Partition function of an Ising antiferromagnet on a bipyramid over an 8-gon

Spins σ = ±1 on sites a to j have H = −ΣJσσ′ over 24 bonds.
J = −1: ab, ac, ae, af, ag, ah, bc, bi, cd, de, dj, ej, fg, gh, hi, hj, ij
J = −2: ad, ai, bj, cj, ef, fj, gj
Bound ln Z at kT = 4.

Bounds are rounded outwards (lower ones down, upper ones up), and the gaps between them come from the printed numbers.

As a trial state, keep only the tree ad, ag, ai, bj, cj, ef, fj, gj, hj. Correlations multiply along it, with t₁ = tanh(1/4) = 0.2449 and t₂ = tanh(1/2) = 0.4621, so the other bonds' J⟨σσ⟩ are: ab via gj, t₁t₂²; ac via gj, t₁t₂²; ae via gjf, −t₁t₂³; af via gj, t₁t₂²; ah via gj, t₁²t₂; bc via j, −t₂²; bi via jga, −t₁t₂³; cd via jga, −t₁t₂³; de via agjf, t₁t₂⁴; dj via ag, t₁t₂²; ej via f, −t₂²; fg via j, −t₂²; gh via j, −t₁t₂; hi via jga, −t₁²t₂²; ij via ag, t₁t₂². Gibbs–Bogoliubov adds (−t₁t₂ − 3t₂² + t₁²t₂ + 5t₁t₂² − t₁²t₂² − 3t₁t₂³ + t₁t₂⁴)/T to 10 ln 2 + 7 ln cosh(1/2) + 2 ln cosh(1/4), so ln Z ≥ 7.699. Retuning the tree's correlations gives 7.751, with ag moving most, to −0.44.

If a random tree contains each bond with probability ρ, then H is the mean of tree models with couplings J/ρ, and convexity bounds ln Z from above. With the three trees
ab, ac, ae, af, de, dj, gj, hi, ij
ad, ag, bi, bj, cd, cj, ef, ej, gh
ad, ah, ai, bc, cj, ef, fg, fj, hj
equally likely, ln Z ≤ 10 ln 2 + (23/3) ln cosh(3/4) + (4/3) ln cosh(3/2) ≤ 10.053. Weighting all spanning trees by Π|J| makes ρ = |J| times the effective resistance: it runs from about 0.27 on af to about 0.56 on ef. The unrounded values give 9.962.

Any n sites can hold Σρ ≤ n − 1, and within that limit the best ρ evens out |J|/ρ. The densest part is the whole graph, with Σ|J| = 31 for nine tree bonds. So ln Z ≤ 10 ln 2 + 9 ln cosh(31/36) ≤ 9.923, whatever the signs.

Splitting Z by the relative signs of some spins merges them into one, which feels the sum of their fields. Each line bounds one branch's ln Z with its own best ρ, after any constant ΣJσσ′/T among the merged spins.
e = f: field −2a − d − g − 3j; −1/2 + 9 ln 2 + 8 ln cosh(29/32) ≤ 8.653
e = −f: field −d + g + j; 1/2 + 9 ln 2 + 7 ln cosh(11/14) + ln cosh(3/4) ≤ 8.966
e = f = j: field −2a − 2b − 2c − 2d − 3g − h − i; −5/4 + 8 ln 2 + 7 ln cosh(13/14) ≤ 6.959
e = f = −j: field −2a + 2b + 2c + g + h + i; 1/4 + 8 ln 2 + 4 ln cosh(13/16) + 3 ln cosh(3/4) ≤ 7.767
e = −f = j: field −2b − 2c − 2d − g − h − i; 3/4 + 8 ln 2 + 5 ln cosh(4/5) + 2 ln cosh(3/4) ≤ 8.266
e = −f = −j: field 2b + 2c + 3g + h + i; 1/4 + 8 ln 2 + 6 ln cosh(19/24) + ln cosh(3/4) ≤ 7.765
e = f = j = b: field −3a − 3c − 2d − 3g − h − 2i; −7/4 + 7 ln 2 + 6 ln cosh(1) ≤ 5.705
e = f = j = −b: field −a − c − 2d − 3g − h; −3/4 + 7 ln 2 + 6 ln cosh(3/4) ≤ 5.652
e = f = −j = b: field −3a + c + g + h; 3/4 + 7 ln 2 + ln cosh(3/4) + 3 ln cosh(2/3) + 2 ln cosh(5/8) ≤ 6.851
e = f = −j = −b: field −a + 3c + g + h + 2i; −1/4 + 7 ln 2 + 6 ln cosh(3/4) ≤ 6.152
e = −f = j = b: field −a − 3c − 2d − g − h − 2i; 1/4 + 7 ln 2 + 4 ln cosh(7/8) + 2 ln cosh(3/4) ≤ 6.987
e = −f = j = −b: field a − c − 2d − g − h; 5/4 + 7 ln 2 + 6 ln cosh(2/3) ≤ 7.347
e = −f = −j = b: field −a + c + 3g + h; 3/4 + 7 ln 2 + ln cosh(3/4) + 3 ln cosh(2/3) + 2 ln cosh(5/8) ≤ 6.851
e = −f = −j = −b: field a + 3c + 3g + h + 2i; −1/4 + 7 ln 2 + 5 ln cosh(17/20) + ln cosh(3/4) ≤ 6.484
The table sums Z over these branches and those of further splits, giving each its own retuned tree for the lower bound. The spins are picked greedily for the upper bound, in an untimed search. Gaps are relative to ln Z − 10 ln 2, which by enumeration is 1.105.
spins merged | ln Z ≥ | ln Z ≤ | gap | time
ef | 7.813 | 9.515 | 154% | 0.1 s
efj | 7.888 | 9.176 | 117% | 0.2 s
efjb | 7.927 | 8.738 | 73% | 0.3 s
efjba | 7.992 | 8.442 | 41% | 0.3 s
efjbah | 8.023 | 8.183 | 14% | 0.4 s
efjbahc | 8.035 | 8.036 | 0.090% | 0.1 s

Of 16 rings of 3 bonds, all are frustrated; of 44 rings of 4 bonds, none is frustrated. Enumeration gives the levels −15 (×4), −13 (×20), −11 (×38), −9 (×44), … and ln Z = 8.036. Bethe's choice ρ = 1 gives 8.298, which the bounds already show to be too high. At other temperatures, without branching, ln Z is bounded as follows.
T | tree ≥ | exact | reweighted ≤
16 | 6.98 | 7.01 | 7.14
8 | 7.14 | 7.24 | 7.75
2 | 10.17 | 10.55 | 16.48
1 | 16.84 | 17.02 | 31.71